A strict-correlation bound on the ground state of five electrons hopping on 8 sites of a honeycomb lattice

A finite lattice model has five spin-½ electrons, at most two per site. Along two unit vectors at 60°, the sites are A (4,0), B (4,1), C (5,1), D (2,2), E (3,2), F (0,3), G (1,3), H (1,4):

       A
        B C
     D E
  F G
     H

The Coulomb pair energy 36/r is rounded to w = 36, 21, 18, 14, 12, 10, 10, 8 at squared distances r² = 1, 3, 4, 7, 9, 12, 13, 19. A pair on one site has w = 50. An attraction −w to each of A and B (−50 on the site itself) gives the rounded site energies v = A −86, B −86, C −57, D −39, E −57, F −20, G −26, H −22. With n_i counting the particles on site i, the Hamiltonian is Ĥ = T + Σ v_i n_i + W, where W is the total repulsion and T hops with amplitude −t = −5 along the bonds AB, BC, BE, DE, DG, FG, GH. E₀ is its lowest eigenvalue.

Bounds are rounded outwards (lower ones down, upper ones up). Gaps come from the printed numbers.

The pair energies are
   A  B  C  D  E  F  G  H
A 50 36 21 18 21 10 12 10
B    50 36 21 36 10 14 12
C       50 14 21  8 10 10
D          50 36 21 36 21
E             50 14 21 18
F                50 36 21
G                   50 36
H                      50

Upper bounds. Without hopping, the best configuration (list of occupied sites) is AACEF, with repulsion 50 + 21 + 21 + 10 + 21 + 21 + 10 + 21 + 8 + 14 = 197 and site energy −306, so E₀ ≤ −109. A trial vector from diagonalizing 1568 states of least |S_z| gives E₀ ≤ −120.46, with ⟨n⟩ = A 1.86, B 0.31, C 0.94, D 0.13, E 0.76, F 0.56, G 0.29, H 0.15. Gaps are relative to the 11.46 that hopping gains.

Lower bounds. For any potential u, Ĥ = (T + Σ (v_i + u_i) n_i) + (W − Σ u_i n_i). The first part describes free fermions, and is at least the sum of its lowest filled levels, which are rounded down here. The second is classical, and is at least its minimum over the 504 configurations.
1. Take u = 0. The filled levels sum to −2·91.78 − 2·81.92 − 57.93 = −405.33. The classical minimum is 154, at ACDFH (tied with ACEFH). So E₀ ≥ −251.33 (gap 1142%).
2. Take u = −v, which leaves bare hopping. The filled levels sum to −2·10.00 − 2·8.10 − 3.10 = −39.30. The classical minimum is 197 − 306 = −109, at AACEF. So E₀ ≥ −148.30 (gap 243%).
3. Take the mean field of the trial occupations, Σ_{j≠i} w_ij ⟨n_j⟩ + 25⟨n_i⟩, rounded and shifted: u = (36, 80, 30, 39, 40, 0, 20, 4). The filled levels sum to −2·50.59 − 2·28.20 − 22.59 = −180.17. The classical minimum is 199 − 203 = −4, at BBDFH. So E₀ ≥ −184.17 (gap 556%).
4. Maximize over u, which is Kohn–Sham theory with the strictly correlated functional, and round: u = (60, 68.5, 34, 26.5, 37, 0, 13, 4). The filled levels sum to −2·30.09 − 2·25.15 − 24.31 = −134.79. The classical minimum is 197 − 191 = 6, at AACEF (tied with AACEG, ABBFH, ABCDF and ABCDH). So E₀ ≥ −128.79 (gap 73%).

Before u is rounded, mixtures of the free ground states and of the classical minima share one density, A 1.55, B 0.64, C 0.81, D 0.25, E 0.55, F 0.48, G 0.47, H 0.24 (uncertified; rounding makes them total 4.99). The determinant of the filled levels is itself a trial state, with energy at most −107.5, which is worse than not hopping at all. The gap of 8.33 has two sources: the trial vector lies 4.42 above step 4's sum of levels and 3.91 above its classical minimum. Eight of the vector's likeliest configurations are
configuration | repulsion W | Σu | W − Σu above its minimum | probability
AACEF | 197 | 191 | 0 | 0.342
AACEG | 210 | 204 | 0 | 0.185
AACEH | 203 | 195 | 2 | 0.085
ABCEF | 213 | 199.5 | 7.5 | 0.052
AACDF | 191 | 180.5 | 4.5 | 0.047
AABCF | 238 | 222.5 | 9.5 | 0.045
AABCG | 248 | 235.5 | 6.5 | 0.033
AABEF | 244 | 225.5 | 12.5 | 0.026

Changing the hopping, with u optimized anew and each gap relative to that hopping's gain:
t | E₀ ≥, with u = 0 | E₀ ≥, best u | E₀ ≤ | gap
1 | −247.2 | −110.044 | −109.491 | 113%
2 | −247.7 | −113.05 | −110.96 | 107%
5 | −251.4 | −128.79 | −120.46 | 73%
8 | −257.7 | −147.47 | −134.63 | 50%
20 | −303.9 | −225.15 | −211.71 | 13%
80 | −734.2 | −673.29 | −654.51 | 3.4%